Electron capture from hydrogen (n = 3) into C⁵⁺ (n = 13)

An electron in ℝ³ has H = −½Δ − 6/r_A − 1/r_B in atomic units, with A and B fixed R apart. In ξ = (r_A+r_B)/R and η = (r_B−r_A)/R, the level 14rπ of CH⁶⁺ has axial angular momentum m = 1, no node in ξ and 12 nodes in η, and 15tπ has one more in η (the names are those of the united atom). How close do their energies E come for 70 ≤ R ≤ 110?

Bounds are rounded outwards (lower ones down, upper ones up). Percentages and the tables' bounds on the gap come from the printed numbers.

A's n = 13 parabolic state with n₁ = 0, n₂ = 11 has E ≈ −18/169 − 1/R − 143/(4R²) − 5239/(4R³), and B's n = 3 state with n₂ = 1 has E ≈ −1/18 − 6/R − 27/R² + 54/R³. To order 1/R these uncertified curves meet at 5/(155/3042) = 98.1, and with all their terms at 93.2. Their combinations have 11 + 1 = 12 or 13 nodes in η.

With E = −2p²/R², 2r_Ar_B(H−E) is the sum of X = −∂(ξ²−1)∂ + 1/(ξ²−1) + p²(ξ²−1) − 7Rξ on ξ > 1 and Y = −∂(1−η²)∂ + 1/(1−η²) + p²(1−η²) − 5Rη on |η| < 1. Both levels use X's lowest eigenvalue α, with Y's 13th or 14th β. Those never coincide, so 14rπ and 15tπ can't cross. As α + β grows with p and vanishes at a level, the level is above a trial energy exactly when α + β > 0 there. On Laguerre and Legendre series, X and Y are diagonal plus a sum of squares. Dropping the squares beyond a cut gives exact floors under α and β, and zeroing the coefficients beyond it gives ceilings.
At R = 91.35 and p = 22.84, 14rπ has α ≤ −578.65 and β ≤ 578.51, so α + β ≤ −0.14, and 15tπ has α ≥ −578.7 and β ≥ 579.0, so α + β ≥ 0.3. In Y, 521.7(1−η²) − 456.8η crests at η = −0.44 with the value 621.7, 43.2 above 14rπ's β ≈ 578.5, so the electron has to tunnel from B to A.

At 91.35, cuts at N Laguerre and L Legendre terms give:
N | L | 14rπ | 15tπ | apart by at least | time
3 | 27 | [−0.191, −0.124] | [−0.191, −0.116] | overlap | 20 ms
3 | 30 | [−0.146, −0.124] | [−0.128, −0.122] | overlap | 20 ms
3 | 33 | [−0.1268, −0.1249] | [−0.1257, −0.1245] | overlap | 30 ms
4 | 36 | [−0.125119, −0.125077] | [−0.124892, −0.124858] | 0.000185 | 30 ms
4 | 39 | [−0.125090, −0.125084] | [−0.124870, −0.124864] | 0.000214 | 30 ms
5 | 39 | [−0.125086, −0.125084] | [−0.124866, −0.124864] | 0.000218 | 20 ms

From 70 to 110 the two trade places. The last column has each one's probability (uncertified) of being on B's side of the crest in Y's potential.
R | 14rπ | 15tπ | gap ≤ | on B
70 | [−0.148, −0.147] | [−0.137, −0.136] | 0.012 | 0.79, 0.19
90 | [−0.12613, −0.12612] | [−0.12546, −0.12545] | 0.00068 | 0.95, 0.05
91 | [−0.12533, −0.12532] | [−0.12505, −0.12504] | 0.00029 | 0.75, 0.24
91.35 | [−0.1250849, −0.1250848] | [−0.1248650, −0.1248649] | 0.000220 | 0.46, 0.54
91.7 | [−0.12491, −0.12490] | [−0.12464, −0.12463] | 0.00028 | 0.17, 0.82
92.5 | [−0.12459, −0.12458] | [−0.12403, −0.12402] | 0.00057 | 0.02, 0.97
110 | [−0.1202, −0.1201] | [−0.1126, −0.1125] | 0.0077 | <0.01, >0.99

A table says nothing between its rows, but the product RE falls as R grows, by the virial theorem. So on a stretch [x, y] the gap is at least (y × 15tπ's floor at y − x × 14rπ's ceiling at x)/y. For instance,
on [103.5, 110], (103.5×0.1214 − 110×0.1126)/110 ≥ 0.00162;
on [99.3, 103.5], (99.3×0.1225 − 103.5×0.1164)/103.5 ≥ 0.00112;
on [96.6, 99.3], (96.6×0.1232 − 99.3×0.1191)/99.3 ≥ 0.000750;
on [91.417, 91.49], (91.417×0.125046 − 91.49×0.124779)/91.49 ≥ 0.000167;
on [91.347, 91.417], (91.347×0.125086 − 91.417×0.124825)/91.417 ≥ 0.000165;
on [91.275, 91.347], (91.275×0.12513 − 91.347×0.124867)/91.347 ≥ 0.000164;
on [74.3, 80.9], (74.3×0.1425 − 80.9×0.1298)/80.9 ≥ 0.00107;
on [70, 74.3], (70×0.1479 − 74.3×0.134)/74.3 ≥ 0.00534.
29 stretches prove a gap of at least 0.000150, 45 stretches (1.8 s) prove 0.000200, and 87 stretches (2.9 s) prove 0.000216. So the least gap is in [0.000216, 0.000220], which fixes it to 1.9%; its top end is 0.40% of hydrogen's n = 3 binding energy.

The slopes of the two series differ by 5/R² − 17.5/R³ − 4091/R⁴ = 0.000517 at R = 91.4. With that, Landau–Zener theory (no bound) gives even odds of capture in one passage at the radial speed π(0.000220)²/(2 ln 2 × 0.000517) = 0.00021.